Josephson-coupled rotors on a triangle with three tails

Each site has an angle θᵢ of period 2π, with Lᵢ = −i∂/∂θᵢ and θᵢⱼ = θᵢ − θⱼ. Enclose the lowest eigenvalue E₀ of
  (a) H = L₁² + L₂² + L₃² + L₄² + L₅² + L₆² − 40 cos θ₁₂ − 40 cos θ₁₃ − 60 cos θ₁₄ − 40 cos θ₂₃ − 60 cos θ₂₅ − 60 cos θ₃₆
  (b) H = L₁² + L₂² + L₃² + L₄² + L₅² + L₆² − 6 cos θ₁₂ − 6 cos θ₁₃ − 8 cos θ₁₄ − 6 cos θ₂₃ − 8 cos θ₂₅ − 8 cos θ₃₆
  (c) H = L₁² + L₂² + L₃² + 2L₄² + 2L₅² + 2L₆² − 60 cos θ₁₂ − 60 cos θ₁₃ − 8 cos θ₁₄ − 60 cos θ₂₃ − 8 cos θ₂₅ − 8 cos θ₃₆
  (d) H = L₁² + 2L₂² + L₃² + L₄² + 2L₅² + L₆² − 6 cos θ₁₂ − 30 cos θ₁₃ − 40 cos θ₁₄ − 30 cos θ₂₃ − 40 cos θ₂₅ − 30 cos θ₃₆

Bounds are rounded outwards (lower ones down, upper ones up). Percentages come from the rounded numbers as printed.

(a) For positive ψ, the least value of Hψ/ψ is a lower bound (Barta). Take ln ψ = (3/2) cos θ₁₂ + (3/2) cos θ₁₃ + 3 cos θ₁₄ + (3/2) cos θ₂₃ + 3 cos θ₂₅ + 3 cos θ₃₆. With aᵢⱼ for its coefficients and sᵢ = Σⱼ aᵢⱼ, Lᵢ²ψ/ψ = Σⱼ aᵢⱼ cos θᵢⱼ − (Σⱼ aᵢⱼ sin θᵢⱼ)², and by Cauchy–Schwarz the square is at most sᵢΣⱼ aᵢⱼ sin²θᵢⱼ. The sites have s = 6, 6, 6, 3, 3, 3. For H = Σ CᵢLᵢ² − Σ Jᵢⱼ cos θᵢⱼ, a bond with cosine c then contributes at least −aᵢⱼ(Cᵢsᵢ + Cⱼsⱼ)(1 − c²) − [Jᵢⱼ − aᵢⱼ(Cᵢ + Cⱼ)]c:
  1–2, 1–3, 2–3: −18(1 − c²) − 37c ≥ −37, at c = 1
  1–4, 2–5, 3–6: −27(1 − c²) − 54c ≥ −54, at c = 1
Adding the minima, E₀ ≥ −273.

For an upper bound, take cos¹⁶(θ₁₂/2) cos¹⁶(θ₁₃/2) cos¹⁴(θ₁₄/2) cos¹⁴(θ₂₅/2) cos¹⁴(θ₃₆/2). These bonds form a tree, so their angles are independent. A power n has ⟨cos θ⟩ = n/(n + 1), and adds n²/(8n − 4) to ⟨L²⟩ at each end. A bond outside the tree has the product of these means along its path, as the sines average to 0. So ⟨H⟩ = 2·(64/31) + 2·(64/31) + 2·(49/27) + 2·(49/27) + 2·(49/27) − 40·(16/17) − 40·(16/17) − 60·(14/15) − 40·(16/17)·(16/17) − 60·(14/15) − 60·(14/15) ≤ −259.5796.

Hence −273 ≤ E₀ ≤ −259.5796, a gap of 33% of the trial energy's height above the classical minimum (300 − 259.5796 = 40.4204).

(b) Take ln ψ = (1/2) cos θ₁₂ + (1/2) cos θ₁₃ + cos θ₁₄ + (1/2) cos θ₂₃ + cos θ₂₅ + cos θ₃₆. The sites have s = 2, 2, 2, 1, 1, 1. The bonds give
  1–2, 1–3, 2–3: −2(1 − c²) − 5c ≥ −5, at c = 1
  1–4, 2–5, 3–6: −3(1 − c²) − 6c ≥ −6, at c = 1
Adding the minima, E₀ ≥ −33.

For an upper bound, take cos⁶(θ₁₂/2) cos⁶(θ₁₃/2) cos⁴(θ₁₄/2) cos⁴(θ₂₅/2) cos⁴(θ₃₆/2). So ⟨H⟩ = 2·(9/11) + 2·(9/11) + 2·(4/7) + 2·(4/7) + 2·(4/7) − 6·(6/7) − 6·(6/7) − 8·(4/5) − 6·(6/7)·(6/7) − 8·(4/5) − 8·(4/5) ≤ −27.1925.

Hence −33 ≤ E₀ ≤ −27.1925, a gap of 39% of the trial energy's height above the classical minimum (42 − 27.1925 = 14.8075).

(c) Take ln ψ = (5/2) cos θ₁₂ + (5/2) cos θ₁₃ + (1/2) cos θ₁₄ + (5/2) cos θ₂₃ + (1/2) cos θ₂₅ + (1/2) cos θ₃₆. The sites have s = 11/2, 11/2, 11/2, 1/2, 1/2, 1/2. The bonds give
  1–2, 1–3, 2–3: −(55/2)(1 − c²) − 55c ≥ −55, at c = 1
  1–4, 2–5, 3–6: −(13/4)(1 − c²) − (13/2)c ≥ −13/2, at c = 1
Adding the minima, E₀ ≥ −369/2 = −184.5.

For an upper bound, take cos²⁰(θ₁₂/2) cos²⁰(θ₁₃/2) cos⁴(θ₁₄/2) cos⁴(θ₂₅/2) cos⁴(θ₃₆/2). So ⟨H⟩ = 2·(100/39) + 2·(100/39) + 3·(4/7) + 3·(4/7) + 3·(4/7) − 60·(20/21) − 60·(20/21) − 8·(4/5) − 60·(20/21)·(20/21) − 8·(4/5) − 8·(4/5) ≤ −172.5082.

Hence −184.5 ≤ E₀ ≤ −172.5082, a gap of 38% of the trial energy's height above the classical minimum (204 − 172.5082 = 31.4918).

(d) Take ln ψ = (1/2) cos θ₁₂ + (3/2) cos θ₁₃ + (5/2) cos θ₁₄ + cos θ₂₃ + (3/2) cos θ₂₅ + 2 cos θ₃₆. The sites have s = 9/2, 3, 9/2, 5/2, 3/2, 2. The bonds give
  1–2: −(21/4)(1 − c²) − (9/2)c ≥ −87/14, at c = 3/7
  1–3: −(27/2)(1 − c²) − 27c ≥ −27, at c = 1
  1–4: −(35/2)(1 − c²) − 35c ≥ −35, at c = 1
  2–3: −(21/2)(1 − c²) − 27c ≥ −27, at c = 1
  2–5: −(27/2)(1 − c²) − 34c ≥ −34, at c = 1
  3–6: −13(1 − c²) − 26c ≥ −26, at c = 1
Adding the minima, E₀ ≥ −2173/14 ≥ −155.2143.

For an upper bound, take cos¹⁰(θ₁₃/2) cos¹²(θ₁₄/2) cos⁸(θ₂₃/2) cos⁸(θ₂₅/2) cos¹⁰(θ₃₆/2). So ⟨H⟩ = 2·(25/19) + 2·(36/23) + 3·(16/15) + 4·(16/15) + 2·(25/19) − 6·(10/11)·(8/9) − 30·(10/11) − 40·(12/13) − 30·(8/9) − 40·(8/9) − 30·(10/11) ≤ −142.6789.

Hence −155.2143 ≤ E₀ ≤ −142.6789, a gap of 38% of the trial energy's height above the classical minimum (176 − 142.6789 = 33.3211).